Casimir inequalities for the spin-5/2 Heisenberg two-leg ladder

Each cell n ∈ ℤ has spins aₙ and bₙ of length 5/2 (ħ = 1), and

H = Σₙ [−2 (aₙ·aₙ₊₁ + bₙ·bₙ₊₁) + aₙ·bₙ].

Bound the ground-state energy per cell, e, in exact rationals by adding angular momenta.

Bounds and percentage ranges are rounded outwards (lower ends down, upper ends up). The gap and percentages come from the printed bounds.

Averaged over n, let x = ⟨aₙ·aₙ₊₁ + bₙ·bₙ₊₁⟩/2 and y = ⟨aₙ·bₙ⟩, so that e = −4x + y. A block here is two groups of spins, with one coupling inside each and one between them. The pairs in a group of total length A add up to [A(A + 1) − Σs(s + 1)]/2, and groups of lengths A ≥ B have a scalar product in [−B(A + 1), AB]. A block's lowest level, averaged over its images under the lattice's symmetries, is a linear inequality on the means, and a linear program combines these.

Single bonds give x ≤ 25/4 and y ≥ −35/4, so e ≥ −25 − 35/4 = −135/4 = −33.75. Such blocks of three, four, five or six gain nothing in x and y alone.

All two-group blocks of up to six among seven consecutive spins (ordered a₁, b₁, a₂, …), with 7 unknowns, stay at −135/4.

From above, take products of blocks in which two groups at full length are coupled to their least total spin. The projection theorem gives the moments, and a bond between blocks has their product. Periods of 1, 2, 3 and 4 cells were searched.
- Single spins, repeated every cell: point a₁ up and b₁ down. Then x = 25/4 and y = −25/4, so e ≤ −125/4 = −31.25.
- Pairs: nothing lower was found.
- Up to five spins: nothing lower was found.

Numerically, locally translation-invariant density matrices on 5 spins certify e ≥ −32.222 (0.8 s for the best cluster tried), and a matrix-product state of bond dimension 32 certifies e ≤ −31.779 (2 s). The gap between the rational bounds −135/4 and −125/4 is 2.50, about 7.9% of |e| ≈ 31.779. By the numerical bounds, the rational lower bound's own error is 61 to 79% of that gap.

The matrix-product state has x = 6.1867 and y = −7.0325 (uncertified). Its excess over −135/4 is the sum of each inequality's slack times its multiplier:

inequality | slack | multiplier | product
x ≤ 25/4 | 0.0633 | 4 | 0.2532
y ≥ −35/4 | 1.7175 | 1 | 1.7175

These products, from the rounded means, add up to 1.9707.